Three-photon Rabi model with a Kerr term: lowest level of a sector

A doublet (σz = ±1, σ₊ = σ₋† = |↑⟩⟨↓|) couples to an untruncated oscillator a. In units of a's quantum,
H = a†a + 2.5σz + 0.25a†²a² + 0.3(a³ + a†³)(σ₊ + σ₋).
Enclose the lowest energy E among the states that H connects to |0,↓⟩ (no quanta).

Bounds are rounded outwards (lower ones down, upper ones up). Gaps, misses and percentage errors come from the printed numbers.

a³σ₊ annihilates |0,↓⟩, and a†³σ₊ and a†³σ₋ alternately generate |0,↓⟩, |3,↑⟩, |6,↓⟩, |9,↑⟩, |12,↓⟩, …. In this chain d(n) = ⟨n|H|n⟩ and β(n) = ⟨n−1|H|n⟩², counting sites from 0.
|6j,↓⟩: d(2j) = 6j − 2.5 + 0.25(6j)(6j−1) = 9j² + 4.5j − 2.5, β(2j) = 0.09(6j)(6j−1)(6j−2).
|6j+3,↑⟩: d(2j+1) = (6j+3) + 2.5 + 0.25(6j+3)(6j+2) = 9j² + 13.5j + 7, β(2j+1) = 0.09(6j+3)(6j+2)(6j+1).
Thus d = −2.5, 7, 11, 29.5, 42.5, 70, 92, 128.5, … and β = 0, 0.54, 10.8, 45.36, 118.8, 245.7, 440.64, 718.2, ….

For any weight q > 0, a link can lower the energy by at most qψ(n)² + (β/q)ψ(n−1)², by a completed square. So H ≥ diag R, with R(n) = d(n) − q(n) − β(n+1)/q(n+1) and q(0) = 0. The weights q(2j) = 0.25(6j)(6j−1) and q(2j+1) = 0.25(6j+3)(6j+2) give
R(2j) = 9j² + 4.5j − 2.5 − 0.25(6j)(6j−1) − 0.36(6j+1) = 3.84j − 2.86,
R(2j+1) = 9j² + 13.5j + 7 − 0.25(6j+3)(6j+2) − 0.36(6j+4) = 3.84j + 4.06.
So R = −2.86, 4.06, 0.98, 7.9, 4.82, … and E ≥ R(0) = −2.86.

Now keep sites 0 to 3 exact. Beyond site 3, R(n) ≥ R(4) = 4.82 ≥ x = −2.5625, so there the pivots of H − x, eliminated inwards by p(n) = d(n) − x − β(n+1)/p(n+1), are at least q(n). From q(4) = 33, rounding down:
p(3): 32.0625 − 118.8/33 → 28.4625
p(2): 13.5625 − 45.36/28.4625 → 11.9688
p(1): 9.5625 − 10.8/11.9688 → 8.6601
p(0): 0.0625 − 0.54/8.6601 → 0.0001
All are positive, so E ≥ −2.5625. The state ψ = (200, −17, 5, −1) has Σψ² = 40315 and Σdψ² = −100000 + 2023 + 275 + 29.5 = −97672.5, and the links subtract 2(3400√0.54 + 85√10.8 + 5√45.36) ≥ 5622.9, so ⟨H⟩ ≤ (−97672.5 − 5622.9)/40315 ≤ −2.5622.

The coupling lowers the level by S = d(0) − E ≈ 0.0623. Each row is a separate certificate, whose pivots keep more digits than the worked ones.
last site kept | lower (pivots) | upper (chain cut there) | gap/S | time
1 | −2.5665 | −2.5565 | 0.16 | 4 ms
2 | −2.5630 | −2.5616 | 0.022 | 9 ms
3 | −2.562356 | −2.562260 | 0.0015 | 6 ms
4 | −2.5623364 | −2.5623276 | 1.4e-4 | 9 ms
5 | −2.56233429 | −2.56233371 | 9.3e-6 | 8 ms
6 | −2.562334210 | −2.562334170 | 6.4e-7 | 7 ms

The bound −2.86 misses by 478% of S, of which 17% is ⟨R⟩ − R(0) and 83% the dropped squares. Uncertified, ⟨a†a⟩ ≈ 0.0249 and ⟨σz⟩ ≈ −0.986.

Second-order perturbation theory about site 0 gives −2.5 − 0.54/9.5 ≈ −2.55684, which is too high by 8.8% of S. Fourth order adds (0.54/9.5²)(0.54/9.5 − 10.8/13.5) ≈ −0.00445, and the sum, −2.56129, is too high by 1.7% of S. Without the odd links (rotating-wave approximation) the lowest level is the unpaired |0,↓⟩, at −2.5, which is too high by 100% of S.

With the couplings scaled by λ, new round weights, and the miss and S taken from each row's upper bound:
λ | bound from the least R | E | its miss/S
0.25 | −2.52250 | [−2.50358, −2.50357] | 530%
0.5 | −2.5900 | [−2.5146, −2.5145] | 521%
1.5 | −3.310 | [−2.671, −2.670] | 376%
2 | −7.60 | [−4.46, −4.45] | 162%
3 | −54.55 | [−45.96, −45.95] | 20%